Electrons at fillings 1/9, 1/3 and 1/2 of the n = 2 Landau level, near a stronger dielectric

Spin-polarized electrons on the infinite plane are confined to the n = 2 Landau level, with ν particles per flux quantum. Lengths are in magnetic lengths ℓ, and energies in e²/ℓ. A half-space with 3 times the host's permittivity begins at distance 0.3, which gives each unit charge an image −0.5. The pair potential is v(r) = 1/r − 0.5/√(r² + 0.36), with transform v̂(k) = 2π(1 − 0.5 exp(−0.6k))/k. The level's form factor is F = 1 − x + (1/8)x², with x = k². We bound ε, the least interaction energy per particle less the uniform mean field, in this projected model.

Bounds are rounded outwards: lower ones and their terms down, and upper ones (the trial states' energies) up. Gaps and percentages come from the printed numbers.

The guiding centres Rⱼ have a structure factor s = ⟨|Σⱼ exp(ik·Rⱼ)|²⟩/N ≥ 0, averaged over angles and without the mean density's peak. Write x = k² and [f] = ∫s f exp(−x/2) dx. A particle has on average aₘ = 2ν − 2(−1)ᵐ + [Lₘ] ≥ 0 partners of relative angular momentum m, with Laguerre's Lₘ(x). The statistics make aₘ = 0 for even m. With U = (1 − x + (1/8)x²)² v̂/(4π), ε = ε₀ + [U]/2, where ε₀ = −½∫U exp(−x/2) dx = −0.27872, rounded down. Since s ≥ 0, any W ≤ U has [W] ≤ [U]. A certificate is a W whose moment the constraints bound from below. Interval arithmetic proves each inequality for all x > 0.

Those are the pair constraints. For three-fermion operators O, ⟨O†O + OO†⟩ ≥ 0 gives matrix conditions on the same unknowns. T2 is for a pair with odd m and a hole with angular momentum j about it, up to some m + j. Its diagonal is aₘ/4 + [ψ] ≥ 1, where ψ = 2(i!/(i + l)!) xˡ Lᵢ⁽ˡ⁾(x)² exp(−x/2), i = min(m, j) and l = |m − j|. T1 is for three particles, up to some total angular momentum, and starts with 3a₁ + a₃ ≥ 16 − 16/(3ν).

ν = 1/9.
W = 0.087L₀ + 0.011L₁ + 0.048L₂ + 0.021L₃ + 0.063L₄ + 0.012L₅ = 0.242 − 0.482x + 0.609x²/2 − 0.393x³/6 + 0.123x⁴/24 − 0.012x⁵/120 ≤ U

x | 0.5 | 1.1 | 2 | 4.9 | 7 | 12.9
U | 0.1343 | 0.0009 | 0.0695 | 0.1583 | 0.0027 | 10.39
W | 0.0693 | 0.0004 | 0.0508 | 0.1572 | −0.0536 | 10.29

So [W] = 0.308 − 0.484ν + 0.011a₁ + 0.021a₃ + 0.012a₅, and ε ≥ −0.27872 + 0.12711 = −0.15161.

ν = 1/3. Use T2 for m = 1 and j = 1, with ψ = 2(1 − x)² exp(−x/2). The optimum with pair constraints alone violates it, with a₁/4 + [ψ] = 0.913.
W = 0.0501L₀ + 0.011125L₁ + 0.031L₂ + 0.0508L₄ + 0.0062L₅ + 0.0445ψ = 0.149225 − 0.307325x + 0.3978x²/2 − 0.2652x³/6 + 0.0818x⁴/24 − 0.0062x⁵/120 + 0.0445ψ ≤ U

x | 0.5 | 1.3 | 2 | 4 | 5.8 | 10 | 14.3
U | 0.1343 | 0.0026 | 0.0695 | 0.2124 | 0.0648 | 1.792 | 18.85
W | 0.0573 | 0.0025 | 0.0622 | 0.2016 | 0.0645 | 1.731 | 18.82

So [W] = 0.27365 − 0.29845ν + 0.0062a₅ + 0.0445(a₁/4 + [ψ] − 1), and ε ≥ −0.27872 + 0.08708 = −0.19164.

ν = 1/2. Use T2 for m = 1 and j = 1, with ψ = 2(1 − x)² exp(−x/2). The optimum with pair constraints alone violates it, with a₁/4 + [ψ] = 0.822.
W = 0.0497L₀ + 0.010725L₁ + 0.0307L₂ + 0.0504L₄ + 0.0056L₅ + 0.0429ψ = 0.147125 − 0.301725x + 0.3891x²/2 − 0.2576x³/6 + 0.0784x⁴/24 − 0.0056x⁵/120 + 0.0429ψ ≤ U

x | 0.5 | 1.3 | 2 | 4 | 5.9 | 10 | 15.8
U | 0.1343 | 0.0026 | 0.0695 | 0.2124 | 0.0548 | 1.792 | 32.29
W | 0.0564 | 0.0025 | 0.0607 | 0.1983 | 0.0542 | 1.698 | 32.24

So [W] = 0.27185 − 0.29425ν + 0.0056a₅ + 0.0429(a₁/4 + [ψ] − 1), and ε ≥ −0.27872 + 0.06236 = −0.21636.

Upper bounds come from Hartree–Fock states. Uniform occupation gives νε₀, and each density wave adds its direct energy less its exchange.

State | ν = 1/9 | ν = 1/3 | ν = 1/2
uniform occupation | −0.0309 | −0.0929 | −0.1393
stripes | −0.1077 (period 6.8) | −0.1677 (period 6.1) | −0.1981 (period 6.2)
triangular Wigner crystal | −0.1275 | −0.1560 | −0.1850
triangular crystal of 2-particle bubbles | −0.0912 | −0.1735 | −0.1914
triangular crystal of 3-particle bubbles | – | −0.1700 | −0.1972
triangular crystal of 4-particle bubbles | – | −0.1551 | −0.1962

Optimized lower bounds follow, first from the pair constraints up to a given m, and last with one group of them left out.

Constraints | ν = 1/9 | ν = 1/3 | ν = 1/2 | Time
s ≥ 0 alone | −0.2788 | −0.2788 | −0.2788 | –
m ≤ 1 | −0.2788 | −0.2788 | −0.2788 | 0.1 s
m ≤ 3 | −0.2788 | −0.2788 | −0.2788 | 0.1 s
m ≤ 5 | −0.1502 | −0.1943 | −0.2201 | 0.1 s
m ≤ 7 | −0.1376 | −0.1924 | −0.2195 | 0.06 s
m ≤ 11 | −0.1323 | −0.1920 | −0.2194 | 0.1 s
m ≤ 15 | −0.1317 | −0.1919 | −0.2193 | 0.2 s
m ≤ 19 | −0.1317 | −0.1919 | −0.2193 | 0.1 s
pairs and T1 to 15 | −0.1317 | −0.1919 | −0.2114 | 0.2 s
pairs and T2 to 4 | −0.1317 | −0.1902 | −0.2159 | 0.1 s
pairs and T2 to 10 | −0.1317 | −0.1884 | −0.2120 | 0.3 s
pairs and T1 to 15 and T2 to 16 | −0.1317 | −0.1867 | −0.2095 | 0.9 s
m ≤ 19 without the statistics' zeros | −0.1317 | −0.1924 | −0.2199 | –
m ≤ 19 without aₘ ≥ 0 | −0.1735 | −0.1998 | −0.2196 | –

With gaps relative to the best trial state's gain over uniform occupation:
At ν = 1/9, −0.1317 ≤ ε ≤ −0.1275 (4.3%); T1 and T2 add nothing visible to the pair constraints.
At ν = 1/3, −0.1867 ≤ ε ≤ −0.1735 (16%); T1 and T2 close 28% of the gap that pairs leave.
At ν = 1/2, −0.2095 ≤ ε ≤ −0.1981 (19%); T1 and T2 close 46% of the gap that pairs leave.

The first amplitudes at the relaxations' optima are uncertified, and 0 means under 0.0005.

m | 1 | 3 | 5 | 7
pseudopotential Vₘ | 0.190 | 0.169 | 0.137 | 0.104
ν = 1/9: aₘ with pair constraints | 0 | 0 | 0 | 0
with T1 and T2 | 0 | 0 | 0 | 0
in the best trial state | 0 | 0.0007 | 0.01 | 0.06
ν = 1/3: aₘ with pair constraints | 1.21 | 0 | 0 | 1.86
with T1 and T2 | 1.20 | 0.22 | 0.09 | 2.70
in the best trial state | 1.04 | 0.38 | 1.08 | 1.63
ν = 1/2: aₘ with pair constraints | 2.11 | 0.88 | 0 | 5.42
with T1 and T2 | 1.86 | 1.29 | 0.96 | 2.92
in the best trial state | 1.96 | 1.29 | 1.61 | 1.96